Valence bonds for a Heisenberg magnet on a strip of three triangles

Site i has spin sᵢ and spin vector Sᵢ (ħ = 1). Enclose the lowest level E₀ of total spin 1/2, for
  (a) H = S₁·S₂ + S₁·S₃ + S₂·S₃ + S₂·S₄ + S₃·S₄ + S₃·S₅ + S₄·S₅, with all spins 1/2
  (b) H = S₁·S₂ + 2S₁·S₃ + 2S₂·S₃ + S₂·S₄ + 2S₃·S₄ + 2S₃·S₅ + S₄·S₅, with all spins 1/2
  (c) H = 2S₁·S₂ + 2S₁·S₃ + 2S₂·S₃ + 3S₂·S₄ + 2S₃·S₄ + 2S₃·S₅ + 2S₄·S₅, with all spins 1/2
  (d) H = 3S₁·S₂ + 2S₁·S₃ + S₂·S₃ + 3S₂·S₄ + S₃·S₄ + 2S₃·S₅ + 3S₄·S₅, with all spins 1/2

(a) Let (i j) be the singlet ↑ᵢ↓ⱼ − ↓ᵢ↑ⱼ, and let the unpaired spin point up. A basis is a = (1 2)(3 4), b = (2 3)(4 5), c = (1 2)(4 5), d = (1 4)(2 3), e = (2 5)(3 4). The operator Tᵢⱼ = ½ − 2Sᵢ·Sⱼ is 1 minus the swap, and crossed bonds reduce by (1 3)(2 4) = (1 2)(3 4) + (1 4)(2 3) and (1 3)↑₂ = (1 2)↑₃ + (2 3)↑₁. It turns a, b, c, d, e into
  T₁₂: 2a, −c, 2c, −a, −a
  T₁₃: a + d, b + c, b + c, a + d, −a − b − c − d
  T₂₃: −d, 2b, −b, 2d, −b
  T₂₄: a + d, b + e, −a − b − d − e, a + d, b + e
  T₃₄: 2a, −e, −a, −a, 2e
  T₃₅: a + c, b + e, a + c, −a − b − c − e, b + e
  T₄₅: −c, 2b, 2c, −b, −b
Here H = 7/4 + K/2 with K = −T₁₂ − T₁₃ − T₂₃ − T₂₄ − T₃₄ − T₃₅ − T₄₅, and
  Ka = −7a − d
  Kb = −7b − e
  Kc = a + b − 6c + d + e
  Kd = a + 2b + c − 4d + e
  Ke = 2a + b + c + d − 4e

The characteristic polynomial is x⁵ + 28x⁴ + 308x³ + 1660x² + 4372x + 4488 = (x + 6)(x² + 10x + 22)(x² + 12x + 34). The factor x² + 12x + 34 first vanishes at −6 − √2 ≈ −7.41 and x² + 10x + 22 first vanishes at −5 − √3 ≈ −6.73. The lowest root is −6 − √2 ≈ −7.4142. Hence E₀ = −5/4 − √2/2 ≈ −1.9571. The best single pairing, (2 4)(3 5), has −3/2, so resonance supplies about 23% of E₀.

(b) Here H = 11/4 + K/2 with K = −T₁₂ − 2T₁₃ − 2T₂₃ − T₂₄ − 2T₃₄ − 2T₃₅ − T₄₅, and
  Ka = −11a − c − d
  Kb = −11b − c − e
  Kc = a + b − 8c + d + e
  Kd = 2a + 3b + 2c − 7d + 2e
  Ke = 3a + 2b + 2c + 2d − 7e

The characteristic polynomial is x⁵ + 44x⁴ + 764x³ + 6532x² + 27428x + 45080 = (x + 10)(x² + 14x + 46)(x² + 20x + 98). The factor x² + 20x + 98 first vanishes at −10 − √2 ≈ −11.41 and x² + 14x + 46 first vanishes at −7 − √3 ≈ −8.73. The lowest root is −10 − √2 ≈ −11.4142. Hence E₀ = −9/4 − √2/2 ≈ −2.9571. The best single pairing, (1 2)(3 5), has −9/4, so resonance supplies about 24% of E₀.

(c) Here H = 15/4 + K/2 with K = −2T₁₂ − 2T₁₃ − 2T₂₃ − 3T₂₄ − 2T₃₄ − 2T₃₅ − 2T₄₅, and
  Ka = −15a − 3d
  Kb = −15b − 3e
  Kc = 3a + 3b − 12c + 3d + 3e
  Kd = a + 4b + 2c − 9d + 2e
  Ke = 4a + b + 2c + 2d − 9e

The characteristic polynomial is x⁵ + 60x⁴ + 1412x³ + 16272x² + 91728x + 202176 = (x + 12)(x² + 22x + 108)(x² + 26x + 156). The factor x² + 26x + 156 first vanishes at −13 − √13 ≈ −16.61 and x² + 22x + 108 first vanishes at −11 − √13 ≈ −14.61. The lowest root is −13 − √13 ≈ −16.6056. Hence E₀ = −11/4 − √13/2 ≈ −4.5528. The best single pairing, (1 3)(2 4), has −15/4, so resonance supplies about 18% of E₀.

(d) Here H = 15/4 + K/2 with K = −3T₁₂ − 2T₁₃ − T₂₃ − 3T₂₄ − T₃₄ − 2T₃₅ − 3T₄₅, and
  Ka = −15a + c − 4d
  Kb = −15b + c − 4e
  Kc = 2a + 2b − 16c + 3d + 3e
  Kd = a + 5b + 2c − 7d + 2e
  Ke = 5a + b + 2c + 2d − 7e

The characteristic polynomial is x⁵ + 60x⁴ + 1386x³ + 15336x² + 81077x + 164220 = (x + 7)(x + 12)(x + 17)(x² + 24x + 115). The lowest root is −12 − √29 ≈ −17.3852. Hence E₀ = −9/4 − √29/2 ≈ −4.9426. The best single pairing, (1 2)(4 5), has −9/2, so resonance supplies about 9.0% of E₀.